Effective mass along ∇z from the ground state's density, in a tetragonal lattice with space group P4cc

In the infinite continuum, H = −∇² + (∇²√ρ)/√ρ has ground state √ρ, where

ρ = 1 + 0.25 C₁ − 0.25 C₂ − 0.5 C₃
C₁ = cos x + cos y
C₂ = sin 2z
C₃ = sin 2x sin y cos z − sin x sin 2y cos z

The coordinates are the phases of the reciprocal basis vectors, in which ∇² = ∂x² + ∂y² + 0.75∂z². For small k along ∇z the lowest band is φ|k|². Bound φ = m/m*, which is also a mean-field condensate's superfluid fraction at this density.

Bounds are rounded outwards (lower ones down, upper ones up). Percentages come from the printed numbers.

For periodic u, the state √ρ exp(iκ(z + u)) has energy κ²J, where J = ⟨ρ|∇(z + u)|²⟩ is a mean over the cell. The best u is exact to order κ², so φ = min J/0.75. Subdividing the cell proves 0.07 ≤ ρ ≤ 1.93, so φ ≥ 0.07. By Cauchy–Schwarz, any conserved current also gives a lower bound. A uniform one gives φ ≥ 1/⟨1/ρ⟩ ≥ 0.78, and straight streamlines (Leggett) the mean of each line's harmonic mean, φ ≥ 0.87. At fixed z, ρ averages to 1 − 0.25 sin 2z, so the best u(z) gives the harmonic mean of that, φ ≤ 0.969.

Any u has a residual r = ∇·ρ∇(z + u), and correcting it would lower J by exactly ⟨r (−∇·ρ∇)⁻¹ r⟩. Replacing ρ there by its extremes puts the minimum between J − R/0.07 and J − R/1.93, where R = ⟨r (−∇²)⁻¹ r⟩. These 14 waves are needed, with −∇²f = tf:

wave | t | mean square
f₁ = cos 2z | 3 | 1/2
f₂ = sin 2x sin y sin z − sin x sin 2y sin z | 5.75 | 1/4
f₃ = sin 2z | 3 | 1/2
f₄ = cos x cos 2z + cos y cos 2z | 4 | 1/2
f₅ = cos x cos y sin 2z | 5 | 1/8
f₆ = sin 2x sin y cos z − sin x sin 2y cos z | 5.75 | 1/4
f₇ = cos 2x sin 2z + cos 2y sin 2z | 7 | 1/2
f₈ = sin 3x sin y sin z − sin x sin 3y sin z | 10.75 | 1/4
f₉ = sin 2x sin y cos 3z − sin x sin 2y cos 3z | 11.75 | 1/4
f₁₀ = sin 4z | 12 | 1/2
f₁₁ = cos 3x cos y sin 2z + cos x cos 3y sin 2z | 13 | 1/4
f₁₂ = cos 4x sin 2z + cos 4y sin 2z | 19 | 1/2
f₁₃ = cos 3x cos 3y sin 2z | 21 | 1/8
f₁₄ = cos 4x cos 2y sin 2z + cos 2x cos 4y sin 2z | 23 | 1/4

∇z·∇C₁ = 0, ∇z·∇C₂ = 1.5 f₁ and ∇z·∇C₃ = −0.75 f₂. So u = 0 has r = −0.375 f₁ + 0.375 f₂ and R = 0.375²×(1/2)/3 + 0.375²×(1/4)/5.75 ≈ 0.02955, giving 0.437 ≤ φ ≤ 0.980, which gains nothing from below. Next vary u in f₁ and f₂.

−∇·(C₁∇f₁) = 3 f₄
−∇·(C₂∇f₁) = 3 f₁₀
−∇·(C₃∇f₁) = (3/4) f₆ + (9/4) f₉
−∇·(C₁∇f₂) = (31/8) f₈
−∇·(C₂∇f₂) = (17/8) f₆ − (29/8) f₉
−∇·(C₃∇f₂) = (3/8) f₃ − (5/8) f₅ − (7/16) f₇ + (13/8) f₁₁ − (19/16) f₁₂ − (21/8) f₁₃ + (23/16) f₁₄

With coefficients c₁ and c₂, J = 0.75 + 0.375 c₁ − 0.1875 c₂ + 1.5 c₁² + 1.4375 c₂². Near its minimum, u = −0.12 f₁ + 0.07 f₂ has J ≈ 0.7205 and
r = −0.015 f₁ − 0.0275 f₂ + 0.013125 f₃ + 0.09 f₄ − 0.021875 f₅ − 0.0078125 f₆ − 0.0153125 f₇ − 0.0678125 f₈ − 0.1984375 f₉ − 0.09 f₁₀ + 0.056875 f₁₁ − 0.0415625 f₁₂ − 0.091875 f₁₃ + 0.0503125 f₁₄.
Then R ≈ 0.00261 (its largest parts being 39% from f₄, 32% from f₉ and 13% from f₁₀), so 0.910 ≤ φ ≤ 0.959. The best u has the symmetry of ∇z·∇ρ, and all such waves up to a cutoff give:

symmetrized waves in u | J/0.75 ≤ | φ ≥ | φ ≤ | width/(1 − φ) | time
12 with t ≤ 5.75 | 0.959 | 0.928 | 0.958 | 68% | 1 ms
29 with t ≤ 12 | 0.9569 | 0.9478 | 0.9566 | 20% | 0.9 ms
66 with t ≤ 21 | 0.9564 | 0.9528 | 0.9563 | 7.9% | 10 ms
148 with t ≤ 37.75 | 0.95603 | 0.95548 | 0.95601 | 1.2% | 2 ms
327 with t ≤ 65 | 0.955971 | 0.955874 | 0.955968 | 0.21% | 34 ms
455 with t ≤ 81.75 | 0.955963 | 0.955922 | 0.955962 | 0.091% | 37 ms

So 1.046066 ≤ m*/m ≤ 1.046111. Second order in ρ − 1 gives 1 − 0.02955/0.75, which is provably too high, by about 11% of 1 − φ. Along ∇x, φ lies in [0.9334, 0.9347], so that direction is heavier.

Changing the modulation gives:

ρ | second order | certified φ
1 + 0.125 C₁ − 0.125 C₂ − 0.25 C₃ | 0.9901 | [0.9899, 0.9900]
1 − 0.25 C₂ − 0.5 C₃ | 0.9606 | [0.9581, 0.9583]
1 + 0.25 C₁ − 0.5 C₃ | 0.9918 | [0.9913, 0.9914]
1 + 0.25 C₁ − 0.25 C₂ | 0.9688 | [0.9663, 0.9664]